A band-filling lower bound for the Hubbard model on the honeycomb bilayer at n = 1/4

Spin-½ electrons move on an infinite two-dimensional lattice with sites A, B, C and D in each cell. Each cell's bonds, with the far end's cell offset in brackets, are of two types:
  α: A–B, C–D, B–A(1,0), D–C(1,0), B–A(0,1), D–C(0,1), with t = 1
  β (between the layers): A–C, B–D, with t = 1.5
Each site has four bonds.

  H = −Σ_bonds t T_ij + Σ_sites U d_i,

with T_ij = Σ_σ (c†_iσ c_jσ + h.c.), n_i = n_i↑ + n_i↓ and d_i = n_i↑ n_i↓. Here U = 1. There are n = 1/4 electrons per site, or 1 per cell, and e is the ground-state energy per site. How well does Pauli's principle for the Hubbard operators bound e?

Bounds are rounded outwards (lower ones down, upper ones up). Gaps come from the printed numbers.

All sites are equivalent, so a ground state averaged over lattice symmetries and spin rotations has ⟨n_iσ⟩ = 1/8. Split c_σ into ξ_σ = c_σ(1 − n_−σ) and η_σ = c_σ n_−σ. Their mean anticommutators are 7/8 and 1/8, with no cross term. On a site Σ_σ η†η = 2d and ξ†η = 0, so for any μ and λ, H − μN is a quadratic form in (ξ, η). Each level ε of the hopping matrix gives it the block [[ε − μ, ε − λ], [ε − λ, ε − μ + 0.5]]. Since 0 ≤ A†A ≤ {A, A†} for any sum A of these operators, the matching block of occupations lies between 0 and diag(7/8, 1/8). Its least energy f is the sum of the negative eigenvalues of that diagonal matrix times the form's block. They solve E² − τE + D = 0, with τ the product's trace and D its determinant. With both spins,
  e ≥ 0.25μ + 2 avg f(ε),
where avg is the mean over the levels.

At wave vector k the levels solve ε⁴ − (10.5 + 4 cos k₁ + 4 cos k₂ + 4 cos(k₁ − k₂))ε² + 6.5625 + 7 cos k₁ + 7 cos k₂ + 2 cos 2k₁ + 4 cos(k₁ + k₂) + 7 cos(k₁ − k₂) + 2 cos 2k₂ + 4 cos(2k₁ − k₂) + 4 cos(k₁ − 2k₂) + 2 cos(2k₁ − 2k₂) = 0. Let w sum the products of t over the walks of j steps from A to each site. By j:
    1: 1.5 on C; 1 on B(−1,0), B(0,−1), B. Σw² = 5.25.
    2: 5.25 on A; 3 on D(−1,0), D(0,−1), D; 1 on A(−1,0), A(−1,1), A(0,−1), A(0,1), A(1,−1), A(1,0). Σw² = 60.5625.
    3: 16.875 on C; 11.75 on B(−1,0), B(0,−1), B; 4.5 on C(−1,0), C(−1,1), C(0,−1), C(0,1), C(1,−1), C(1,0); 2 on B(−1,−1), B(−1,1), B(1,−1); 1 on B(−2,0), B(−2,1), B(0,−2), B(0,1), B(1,−2), B(1,0). Σw² ≈ 838.45.
    4: 60.5625 on A; 43.5 on 3 sites; 21.5 on 6 sites; 12 on 3 sites; 6 on 6 sites; 2 on 6 sites; 1 on 6 sites. Σw² ≈ 12796.
The moment M_j = avg ε^j is (−1)^j w at the start, and M_2j = Σw². So M_2 = 5.25, M_4 = 60.5625, M_6 ≈ 838.45 and M_8 ≈ 12796, and odd ones vanish. Numbers marked ≈ are rounded from exact fractions, which the later steps use.

A site's |t| add up to 4.5, so x = ε/4.5 lies in [−1, 1], and any polynomial p(x) ≤ f there gives a bound. It suffices that p ≤ 0, p ≤ τ and p² − τp + D ≥ 0, which exact root isolation confirms. The mean of x^j is M_j/4.5^j, shown rounded where it is long.
  μ = −4.5, λ = −4.5: τ = ε + 4.5625, D = (7/128)ε + 63/256, p = −0.001, and −1.125 + 2(−0.001) gives e ≥ −1.1270.
  μ = −2.9, λ = −3.1: τ = ε + 2.9625, D = (7/640)ε + 7/256, p = −0.838x⁴ + 0.842x³ − 0.019x² − 0.097x − 0.012, and −0.725 + 2(−0.012 − 0.019 × 7/27 − 0.838 × 0.14769) gives e ≥ −1.0064.
  μ = −3.2, λ = −3.4: τ = ε + 3.2625, D = (7/640)ε + 0.030625, p = −0.762x⁶ + 1.033x⁵ − 0.052x⁴ − 0.297x³ + 0.036x² + 0.019x − 0.004, and −0.8 + 2(−0.004 + 0.036 × 7/27 − 0.052 × 0.14769 − 0.762 × 0.10097) gives e ≥ −0.9586.
For the last, with each entry rounded from its exact value:
ε | τ | D | roots | f | p
−4.5 | −1.238 | −0.019 | −1.252, 0.015 | −1.252 | −1.537
−3.375 | −0.113 | −0.006 | −0.153, 0.041 | −0.153 | −0.270
−2.25 | 1.013 | 0.006 | 0.006, 1.007 | 0 | −0.015
−1.125 | 2.138 | 0.018 | 0.009, 2.129 | 0 | −0.003
0 | 3.263 | 0.031 | 0.009, 3.253 | 0 | −0.004
1.125 | 4.388 | 0.043 | 0.010, 4.378 | 0 | −0.001
2.25 | 5.513 | 0.055 | 0.010, 5.502 | 0 | −0.006
3.375 | 6.638 | 0.068 | 0.010, 6.627 | 0 | −0.002
4.5 | 7.763 | 0.080 | 0.010, 7.752 | 0 | −0.027

Upper bounds come from trial states. Uncorrelated sites, filled at random so as to minimize just the on-site terms, have energy 0. A Hartree–Fock state with no appreciable local spins and about equal densities on all sites gives e ≤ −0.9059. Separate strips holding 7/8 of the bonds, in matrix-product states of bond dimension 50, give e ≤ −0.8523. A gap is the distance from a lower bound to −0.9059, relative to the energy 0.9059 gained over the uncorrelated sites.

Higher degrees use longer walks:
highest degree allowed | μ | λ | lower bound | gap | seconds
2 | −4.5 | −4.5 | −1.1270 | 24% | 0.2
4 | −2.9 | −3.1 | −1.0064 | 11% | 0.1
6 | −3.2 | −3.4 | −0.9586 | 5.8% | 0.2
8 | −2.97 | −3.19 | −0.9459 | 4.4% | 0.2
12 | −2.98 | −3.19 | −0.9272 | 2.4% | 0.3
16 | −2.96 | −3.16 | −0.9206 | 1.6% | 0.4
24 | −2.95 | −3.15 | −0.9163 | 1.1% | 0.7

Bounding the two parts of H separately gives −0.9266 for the free band (at degree 24) and 0 for the on-site term, a gap of 2.3%. With λ = μ, so that no multiple of ξ†η = 0 is added to H − μ Σ c†c, degree 24 gives −0.9249 in place of −0.9163.

Anderson's bound instead spreads one cell of H − μN over equivalent terms of an operator h on the sites A00 B00 C00 D00 A01 C01, numbered from 1, and takes its lowest level over all particle numbers. Sites are named by position, so B10 is site B of cell (1,0). The best weights, at μ = −4.35, round to
  h = −6(T_12 + T_25 + T_34 + T_46)/4 − 1.24(T_13 + T_56)/2 − 1.76 T_24 + 1.83(d_1 + d_3 + d_5 + d_6)/4 + 2.17(d_2 + d_4)/2 + 8.16(n_1 + n_3 + n_5 + n_6)/4 + 9.24(n_2 + n_4)/2.
With 0, 1, 2, … electrons the lowest levels are about 0.00, −0.100, −0.098, 1.39, 2.98, 4.88, 6.86, 9.82, 12.88, 17.57, 22.51, 30.47, 38.80. The proved minimum gives e ≥ [−0.1002 − 4.35]/4 ≥ −1.1126. A separate certificate, not shown, has less rounded coefficients, and its own minimum over all particle numbers gives −1.1124.
Below, U varies, and new upper bounds are from mean-field states.
U | separate parts | degree 24 | cluster | upper bound
0.25 | −0.9266 | −0.9232 | −1.1217 | −0.9176
0.5 | −0.9266 | −0.9204 | −1.1184 | −0.9137
1 | −0.9266 | −0.9163 | −1.1124 | −0.9059
2 | −0.9266 | −0.9118 | −1.1017 | −0.8902
4 | −0.9266 | −0.9094 | −1.0852 | −0.8590
The cluster never beats the degree-24 bound here.

Result: −0.9163 ≤ e ≤ −0.9059, a gap of 1.1%. The lower bound comes from band filling at degree 24, by a separate certificate that is not shown.